Effective mass along ∇y from the ground state's density, in a monoclinic lattice with space group P2/m

In the infinite continuum, H = −∇² + (∇²√ρ)/√ρ has ground state √ρ, where

ρ = 1 − 0.1 C₁ + 0.2 C₂ + 0.4 C₃
C₁ = cos y
C₂ = cos z
C₃ = cos x cos y

The coordinates are the phases of the reciprocal basis vectors, in which ∇² = ∂x² + 0.5∂x∂z + 1.25∂y² + 1.5∂z². For small k along ∇y the lowest band is φ|k|². Bound φ = m/m*, which is also a mean-field condensate's superfluid fraction at this density.

Bounds are rounded outwards (lower ones down, upper ones up). Percentages come from the printed numbers.

For periodic u, the state √ρ exp(iκ(y + u)) has energy κ²J, where J = ⟨ρ|∇(y + u)|²⟩ is a mean over the cell. The best u is exact to order κ², so φ = min J/1.25. Term by term, 0.3 ≤ ρ ≤ 1.7, so φ ≥ 0.3. By Cauchy–Schwarz, any conserved current also gives a lower bound. A uniform one gives φ ≥ 1/⟨1/ρ⟩ ≥ 0.92, and straight streamlines (Leggett) the mean of each line's harmonic mean, φ ≥ 0.95. At fixed y, ρ averages to 1 − 0.1 cos y, so the best u(y) gives the harmonic mean of that, φ ≤ 0.995.

Any u has a residual r = ∇·ρ∇(y + u), and correcting it would lower J by exactly ⟨r (−∇·ρ∇)⁻¹ r⟩. Replacing ρ there by its extremes puts the minimum between J − R/0.3 and J − R/1.7, where R = ⟨r (−∇²)⁻¹ r⟩. These eight waves are needed, with −∇²f = tf:

wave | t | mean square
f₁ = sin y | 1.25 | 1/2
f₂ = cos x sin y | 2.25 | 1/4
f₃ = sin y cos z | 2.75 | 1/4
f₄ = cos(x − z) sin y | 3.25 | 1/4
f₅ = cos(x + z) sin y | 4.25 | 1/4
f₆ = sin 2y | 5 | 1/2
f₇ = cos x sin 2y | 6 | 1/4
f₈ = cos 2x sin 2y | 9 | 1/4

∇y·∇C₁ = −1.25 f₁, ∇y·∇C₂ = 0 and ∇y·∇C₃ = −1.25 f₂. So u = 0 has r = 0.125 f₁ − 0.5 f₂ and R = 0.125²×(1/2)/1.25 + 0.5²×(1/4)/2.25 ≈ 0.03403, giving 0.909 ≤ φ ≤ 0.984, which gains nothing from below. Next vary u in f₁ and f₂.

−∇·(C₁∇f₁) = (5/4) f₆
−∇·(C₂∇f₁) = (5/4) f₃
−∇·(C₃∇f₁) = (5/4) f₇
−∇·(C₁∇f₂) = (7/4) f₇
−∇·(C₂∇f₂) = f₄ + (5/4) f₅
−∇·(C₃∇f₂) = (5/8) f₆ + (9/8) f₈

With coefficients c₁ and c₂, J = 1.25 − 0.125 c₁ + 0.25 c₂ + 0.625 c₁² + 0.5625 c₂². Near its minimum, u = 0.1 f₁ − 0.22 f₂ has J ≈ 1.21598 and
r = −0.005 f₂ − 0.025 f₃ + 0.044 f₄ + 0.055 f₅ + 0.0675 f₆ − 0.0885 f₇ + 0.099 f₈.
Then R ≈ 0.00144 (its largest parts being 32% from f₆, 23% from f₇ and 19% from f₈), so 0.9689 ≤ φ ≤ 0.9722. The best u has the symmetry of ∇y·∇ρ, and all such waves up to a cutoff give:

symmetrized waves in u | J/1.25 ≤ | φ ≥ | φ ≤ | width/(1 − φ) | time
2 with t ≤ 2.25 | 0.9728 | 0.9688 | 0.9721 | 12% | 0.9 ms
5 with t ≤ 4.25 | 0.9725 | 0.9694 | 0.9720 | 9.1% | 4 ms
11 with t ≤ 7 | 0.97177 | 0.97082 | 0.97160 | 2.7% | 11 ms
25 with t ≤ 11.5 | 0.97148 | 0.97134 | 0.97146 | 0.42% | 4 ms
57 with t ≤ 19.25 | 0.971436 | 0.971413 | 0.971432 | 0.066% | 2 ms
127 with t ≤ 32.25 | 0.97142673 | 0.97142593 | 0.97142659 | 0.0023% | 14 ms

So 1.02941386 ≤ m*/m ≤ 1.02941457. Second order in ρ − 1 gives 1 − 0.03403/1.25, which is provably too high, by about 4.7% of 1 − φ. Along ∇x, φ lies in [0.9806, 0.9807], so that direction is lighter. Along ∇z, φ lies in [0.9785, 0.9786], so that direction is lighter.

Changing the modulation gives:

ρ | second order | certified φ
1 − 0.05 C₁ + 0.1 C₂ + 0.2 C₃ | 0.9932 | [0.9931, 0.9932]
1 + 0.2 C₂ + 0.4 C₃ | 0.9778 | [0.9769, 0.9770]
1 − 0.1 C₁ + 0.4 C₃ | 0.9728 | [0.9718, 0.9719]
1 − 0.1 C₁ + 0.2 C₂ | 0.9950 | [0.9949, 0.9950]